Resonant atoms and molecules on the honeycomb lattice at filling 2

Each site of the infinite honeycomb lattice holds any number of atoms a and molecules b, with n = n_a + 2n_b. A site has 3 neighbours.
H = −Σ_⟨ij⟩ K_ij + Σ u_i, with K_ij = a_i†a_j + ½b_i†b_j + h.c. and u = 8n(n − 1) + 8n_b − 4(b†a² + h.c.).
Bound e, the lowest energy per site at mean density ⟨n⟩ = 2.

Bounds and percentage ranges are rounded outwards (lower ends down, upper ends up). Gaps and other percentages come from the printed numbers.

Anderson's bound writes H as a sum of overlapping cluster Hamiltonians h, each at least its lowest level. A chemical potential handles the density: replacing u by v = u − 15n shifts e by −30. Each h conserves N = Σ n, so small N can be diagonalized (levels at or near the minimum are rounded down, to certified floors). For the tail of large N, h is bounded by a sum of one-site floors, since ±K_ij ≤ n_i + n_j, and b†a² + h.c. ≤ 4n_b + ¼n_a(n_a − 1) gives u ≥ −11n + 7n².
A bond has h = −K₁₂ + (1/3)(v₁ + v₂). For N = 0…6 the lowest levels are 0, −6, −10.713, −12.581, −12.6296, −9.762, −4.731. For whole n the floor is (7/3)n² − (29/3)n ≥ 8n − 100/3 on each end, so h ≥ 8N − 200/3, which is at least −10.6667 from N = 7 on. So e ≥ 30 + 3/2 × (−12.6296) ≥ 11.055.

For the star of bonds around a site, let h be 0.67u − 12.78n at the centre, plus the mean of 0.33u − 5.19n − 1.5K over its 3 neighbours. For N = 0…11 the lowest levels are 0, −12.847, −17.258, −19.44, −21.335, −22.917, −23.691, −24.096, −24.1223, −23.388, −22.207, −20.589, and none is below −18.332 from there to N = 15. For whole n the floor is 4.69n² − 21.65n ≥ 3n − 31.74 on the centre and 0.77n² − 3.44n ≥ 3n − 13.44 on each of 3 tips, so h ≥ 3N − 72.06, which is at least −24.06 from N = 16 on. The stars add up to H with u replaced by u − 17.97n, so e ≥ 35.94 − 24.1223 ≥ 11.817.

Trial states bound e from above. The best Gutzwiller product of one-site states that was found has probabilities P(0), P(1), … ≈ 0.001, 0.113, 0.774, 0.110, 0.002, <0.001, … with |⟨a⟩| = 0.89 and |⟨b⟩| = 0.08. From its unrounded amplitudes, on-site energy 14.945 and hopping −2.374 give e ≤ 12.571. Products of clusters of 2 sites, holding 1/3 of the bonds, give 12.478. Those of 3 sites, holding 4/9 of the bonds, give 12.442. A pair gas starts from n = 2 everywhere, each site in its lowest state, with energy 13.072. Exciting a bond to the normalized first-order correction to its two sites costs Δ = 15.67, with matrix element τ = 2.818. Let ψ be the square root of a distribution that excites disjoint bonds with weight y² each, y = 0.16. As ψ ≥ 0 and no off-diagonal element of H is positive, other hops can be dropped, and a bond that is excited with probability w adds at most w(Δ − 2τ/y). The monomer–dimer recursion gives w ≥ 0.02274. With 3/2 bonds per site that adds at most −0.667, so e ≤ 12.405.

In the table, a cluster's bonds first have equal weights within a class, each with its share of its ends. Then each u, n and bond gets its own weight. The chemical potential is optimized for every entry. Sectors up to the listed N are certified one by one, on symmetric states, which hold the lowest level by Perron–Frobenius. Gaps from the reweighted bounds to 12.405 are relative to T = 1.20, the size of the retained hopping energy in the pair gas.
clusters | sites | N ≤ | states in the largest sector | e ≥ (equal) | e ≥ (reweighted) | gap | seconds
bonds | 2 | 18 | 195 | 11.055 | 11.055 | 113% | 0.1
pairs of adjacent bonds | 3 | 11 | 458 | 11.510 | 11.565 | 70% | 0.3
stars | 4 | 18 | 9936 | 11.761 | 11.818 | 49% | 2

Once averaged over the lattice's symmetries, a state has the same ⟨n⟩, ⟨u⟩ and ⟨K⟩ throughout each class, and reweighting exploits that. The optimum of the equally weighted stars has these uncertified averages:
part | averages | its best share of the class's u or K
α: 1 site of degree 3 | ⟨n⟩ = 2.00, ⟨u⟩ = 14.86 | 0.67
β: 3 sites of degree 1 | ⟨n⟩ = 2.00, ⟨u⟩ = 14.23 | 0.33
3 bonds α–β | ⟨K⟩ = 1.85 | 1.00
After reweighting, ⟨u⟩ = 14.63 on sites and ⟨K⟩ = 1.87 on bonds. Leaving the weights of n or of u unoptimized gives 11.778 or 11.761. With all weights free, also making equivalent sites agree on every P(n) up to n = 5 gives 11.826. At the reweighted optimum (11.818) the 4-site cluster has N = 8. Thus 11.826 ≤ e ≤ 12.405, and the Gutzwiller bound is too high by 13% to 63% of T.

With the hopping scaled by s, using reweighted pairs of adjacent bonds:
s | e ≥ | Gutzwiller e ≤
1/4 | 12.991 (limited by the tail) | 13.072
1/2 | 12.723 | 13.072
3/4 | 12.243 | 13.015
5/4 | 10.726 | 11.879
3/2 | 9.768 | 11.041
2 | 7.611 | 9.098
As e is concave in s, the true hopping energy at s = 1 is at least (7.611 − 12.405)/1 = −4.794 and at most (12.405 − 12.991)/0.75 < −0.781.